Quantum free energy of two quartic wells joined by a spring at T = 1/3

With ħ and Boltzmann's constant 1, H = (p_x² + p_y²)/2 + V on the whole plane, and V = (1/2)(x − y)² + x⁴ + (1/2)y⁴. Bound F = −T ln Z, where Z = tr e^(−H/T).

Bounds are rounded outwards (lower ones down, upper ones up), and the gaps between them come from the printed numbers, unless stated otherwise.

Expanded, V = x⁴ + (1/2)y⁴ + (1/2)x² − xy + (1/2)y².

Take a Gaussian state centred at 0 with covariances [1/4, 1/20; 1/20, 3/10] in position and [20/19, −3/19; −3/19, 17/19] in momentum. By Wick, ⟨x⁴⟩ = 3/16, ⟨y⁴⟩ = 27/100, ⟨x²⟩ = 1/4, ⟨xy⟩ = 1/20 and ⟨y²⟩ = 3/10, so ⟨H⟩ = 37/38 + 3/16 + 27/200 + 1/8 − 1/20 + 3/20 = 11561/7600. The covariances' product has eigenvalues (n + ½)² = (98 − √5)/380, (98 + √5)/380, and those Bose occupations give the entropy S = Σ[(n + 1)ln(n + 1) − n ln n] ≈ 0.0866. Any state has ⟨H⟩ − TS ≥ F (Gibbs–Bogoliubov), so F ≤ 1.4924.

Oscillator states |n,m⟩ of frequencies 2 and 5/3 have ⟨H⟩ = (3/8)n² + (27/100)m² + (13/8)n + (421/300)m + 1817/1200, whose lowest values are 1.514, 3.188, 3.514, 5.188, 5.401, 6.264. By Peierls's inequality their Boltzmann factors sum to at most Z, so all those with n, m ≤ 17 together give F ≤ 1.5112.

From below, V = (13/10)x² − xy + (9/10)y² − 6/25 + P with P = (x² − 2/5)² + (1/2)(y² − 2/5)² ≥ 0. Dropping P lowers every level, and leaves a harmonic well with floor −6/25, Hessian [13/5, −1; −1, 9/5] and ω² = (11 − √29)/5, (11 + √29)/5. The floor plus Σ T ln(2 sinh(ω/2T)), about −0.24000 + 0.51568 + 0.90367, gives F ≥ 1.1793.

Golden–Thompson, tr e^(A+B) ≤ tr e^A e^B, puts F above its classical value: Z ≤ (T/2π) ∫e^(−V/T). The first factor is 0.05305, and interval arithmetic puts the integral at most 1.4221, so F ≥ 0.8614.

Jensen's inequality for paths about their centroid (Feynman–Hibbs) smears V with variance 1/(12T) = 1/4 into x⁴ + (1/2)y⁴ + 2x² − xy + (5/4)y² + 17/32. The same formula then bounds Z from below, with an integral of at least 0.124884, so F ≤ 1.6723.

Another split, picked for its gap in a larger basis, is V = (19/6)x² − xy + (13/6)y² − 19/6 + P with P = (x² − 4/3)² + (1/2)(y² − 5/3)². Now keep P, and let Π project on the harmonic well's states of few quanta. The levels of ΠHΠ bound F from above. Replacing P by the smaller PΠ(ΠPΠ)⁻¹ΠP (Bazley–Fox) bounds it from below, and changes only finitely many harmonic levels, so the rest sum exactly. Gaps are relative to the estimated mean energy above V's minimum, Δ ≈ 1.50.
quanta | states | F ≥ | F ≤ | gap/Δ | time
1 | 3 | 1.417 | 1.552 | 9.0% | <0.01 s
2 | 6 | 1.468 | 1.482 | 0.93% | <0.01 s
4 | 15 | 1.47235 | 1.47323 | 0.059% | <0.01 s
6 | 28 | 1.47251 | 1.47268 | 0.011% | <0.01 s
8 | 45 | 1.472552 | 1.472564 | 0.00080% | 0.01 s
12 | 91 | 1.4725550 | 1.4725554 | 2.7×10⁻⁵% | 0.03 s
With 15 states the first levels lie in [1.4773, 1.4779], [2.91, 2.95], [3.56, 3.60], [4.63, 4.69], [5.31, 5.37], [5.97, 6.04]. With the first split, 45 states would leave an unrounded gap of 0.034% of Δ.

These are the bounds on F over a range of temperatures, with each simple method's parameters chosen anew.
T | harmonic: F ≥ | classical: F ≥ | 91 states | Gaussian: F ≤ | Peierls: F ≤ | Hibbs: F ≤
2/3 | 1.003 | 0.963 | [1.372, 1.373] | 1.402 | 1.428 | 1.415
1/3 | 1.179 | 0.861 | [1.472, 1.473] | 1.493 | 1.512 | 1.673
1/6 | 1.196 | 0.623 | [1.477, 1.478] | 1.496 | 1.515 | 2.502
1/12 | 1.197 | 0.408 | [1.477, 1.478] | 1.496 | 1.515 | 6.102